A moment bootstrap for the Hubbard model on the triangular tube at n = 1

Spin-½ electrons move on an infinite one-dimensional lattice with sites A, B and C in each cell. Each cell's bonds, with the far end's cell offset in brackets, are of two types:
  α (legs): A–A(1), B–B(1), C–C(1), with t = 1
  β (rungs): A–B, A–C, B–C, with t = 1.5
Each site has four bonds.

  H = −Σ_bonds t T_ij + Σ_sites U d_i,

with T_ij = Σ_σ (c†_iσ c_jσ + h.c.), n_i = n_i↑ + n_i↓ and d_i = n_i↑ n_i↓. Here U = 6. There is n = 1 electron per site, and e is the ground-state energy per site. Which families of operators raise the lower bound on e most?

Bounds on e are rounded outwards (lower ones down, upper ones up). Gaps and percentages come from the rounded bounds.

For any operators O_a, the matrix ⟨O_a† O_b⟩ is positive semidefinite. The expectation values (moments) of a ground state averaged over the symmetries of H obey this. So the least energy of all symmetric moments that do, and that have the given density, is a lower bound, which a sum of squares certifies. Sites are named by position, so B1 is site B of cell 1. The equation of motion
  [c↑(A1), H] = −[c↑(A0) + c↑(A2)] + 6 n↓(A1) c↑(A1) − 1.5 [c↑(B1) + c↑(C1)]
suggests which O to try.

Positive density matrices on single bonds, kept throughout, give e ≥ −3.7202. At that optimum the amplitudes g = ⟨c†_i↑ c_j↑⟩ around a site have Σg² = 4 × 0.4789² ≈ 0.917, above Pauli's limit ⟨n↑⟩(1 − ⟨n↑⟩) = 0.500 × 0.500 ≈ 0.250. Operators are taken from windows: those of radius 0 to 4, counted in bonds, around the sites A0 A1 hold 2, 8, 14, 20 and 26 sites. Taking as O every c_i and c†_i in the largest window gives −1.9119. That optimum has Σg² = 2 × 0.177² + 2 × 0.228² ≈ 0.167. The site is empty, spin up, spin down or doubly occupied with probabilities 0.0276, 0.4724, 0.4724 and 0.0276, for which Cauchy–Schwarz allows 0.4724(√0.0276 + √0.0276)² ≈ 0.052, so no state has these moments. Adding b_iσ = (2n_i,−σ − 1)c_iσ gives −1.2371. With windows of radius 0, 1, 2, 3 and 4 this bound is −3.7202, −1.2888, −1.2393, −1.2372 and −1.2371.

Upper bounds come from trial states. Uncorrelated sites, filled at random so as to minimize just the on-site terms, have energy 0. A Hartree–Fock state in a doubled cell (local spins up to 0.39, hardly any net spin) gives e ≤ −0.7748. Matrix-product states of bond dimension 16, 40 and 100 give e ≤ −0.8812, −0.9173 and −0.9328. A gap is the distance from a lower bound to −0.9328, relative to the energy 0.9328 gained over the uncorrelated sites.

Each round now tries every remaining family and keeps the best. One-site operators fill the window of radius 2, and the others that of radius 1, which has 11 bonds. Here a pair i, j is a bond; a triple i, j, k is any three connected sites; l is two bonds from i; ñ_i = n_i − 1; S is the spin. Adjoints and all spin components are included. The 4-site ρ is the density matrix of the sites A0 B0 C0 A1. A ground state also has ⟨[H, O]⟩ = 0, which is tried for number-conserving O of low degree whose equation needs no new moments. Trials above a size limit were skipped. Each entry is the rise of the rounded lower bound, in percent of the distance 0.3043 from −1.2371 to the upper bound, and 0 stands for anything under 0.05.
family | new moments at first | round 1 | round 2 | round 3 | round 4 | round 5 | round 6
{n_i, n_i², S_i, c†_i c_j} | 104 | 1.8 | 0 | 1.2 | kept | kept | kept
{c_i c_i, c_i c_j} | 41 | 0.7 | 0 | 0.6 | 0.2 | 0.2 | 0.3
ñ_i c_j | 102 | 8.5 | 2.8 | not tried | not tried | not tried | not tried
S_i c_j | 122 | 44.1 | kept | kept | kept | kept | kept
c†_i c_j c_j | 103 | 5.0 | 1.7 | not tried | not tried | not tried | not tried
S_i b_j | 122 | 19.1 | 7.0 | not tried | not tried | not tried | not tried
c†_i c_j c_k | 1073 | 12.7 | 7.4 | kept | kept | kept | kept
ñ_i ñ_j c_k | 655 | 0 | 0 | not tried | not tried | not tried | not tried
c†_i c_l | 61 | 0 | 0 | 0 | 0.6 | 0.7 | kept
4-site ρ | 463 | 23.3 | 4.1 | not tried | not tried | not tried | not tried
⟨[H, O]⟩ = 0 | 0 | no equations | no equations | 0.3 | 1.0 | kept | kept
Once c†_i c_j c_k is in, the gain from {n_i, n_i², S_i, c†_i c_j} grows from 0% to 1.2%. Once {n_i, n_i², S_i, c†_i c_j} is in, the gain from ⟨[H, O]⟩ = 0 grows from 0.3% to 1.0%. Most of what 4-site ρ offered in round 1 is also supplied by S_i c_j.

In the ladder each row adds to those above it. The last columns are some uncertified means at one optimum. Sums and limits use their unrounded values.
added | moments | largest matrix | seconds for this solve alone | lower bound | gap | d_i | T_ij on α | T_ij on β | S_i·S_j on α | S_i·S_j on β | Σg² | its Cauchy–Schwarz limit
bonds only | 18 | 4 | <0.1 | −3.7202 | 299% | 0.178 | 1.916 | 1.916 | −0.483 | −0.483 | 0.917 | 0.229
c_i | 34 | 26 | <0.1 | −1.9119 | 105% | 0.028 | 0.707 | 0.914 | −0.629 | −0.709 | 0.167 | 0.052
b_i | 66 | 52 | <0.1 | −1.2371 | 33% | 0.090 | 0.495 | 0.853 | −0.364 | −0.499 | 0.122 | 0.147
S_i c_j | 188 | 74 | 0.2 | −1.1030 | 18% | 0.111 | 0.556 | 0.809 | −0.107 | −0.215 | 0.120 | 0.173
c†_i c_j c_k | 1423 | 194 | 14 | −1.0804 | 16% | 0.111 | 0.581 | 0.779 | −0.113 | −0.186 | 0.118 | 0.173
{n_i, n_i², S_i, c†_i c_j} | 1473 | 194 | 11 | −1.0766 | 15% | 0.112 | 0.583 | 0.776 | −0.110 | −0.179 | 0.118 | 0.174
⟨[H, O]⟩ = 0 | 1473 | 194 | 12 | −1.0737 | 15% | 0.118 | 0.592 | 0.791 | −0.104 | −0.174 | 0.122 | 0.180
c†_i c_l | 1514 | 194 | 14 | −1.0717 | 15% | 0.117 | 0.592 | 0.790 | −0.104 | −0.174 | 0.122 | 0.180
{c_i c_i, c_i c_j} | 1528 | 194 | 12 | −1.0708 | 15% | 0.118 | 0.591 | 0.791 | −0.101 | −0.173 | 0.122 | 0.180
A spin with four neighbours has Σ_j S_i·S_j ≥ −1.5. In the row 'b_i', a site holds a spin with probability 0.821, which allows −1.232, yet the sum is −1.726. The later rows respect this to 0.01.

From the bound −1.0708 after round 6, leaving out c_i costs 0.1152; S_i c_j costs 0.0763; b_i costs 0.0723; c†_i c_j c_k costs 0.0261; {n_i, n_i², S_i, c†_i c_j} costs 0.0059; ⟨[H, O]⟩ = 0 costs 0.0030; c†_i c_l costs 0.0023; {c_i c_i, c_i c_j} costs 0.0009.

The gap 0.1380 of the best bound splits among the terms of H by the difference of their uncertified means:
term | coefficient per site | mean in the bound | in the best trial state | part of the gap
d_i | 6 | 0.1178 | 0.1302 | 0.074
T_ij on α bonds | −1 | 0.5914 | 0.4827 | 0.109
T_ij on β bonds | −1.5 | 0.7909 | 0.8210 | −0.045

Result: −1.0708 ≤ e ≤ −0.9328, a gap of 15%. The best mean-field energy found, −0.7748, is too high by 0.1580 to 0.2960.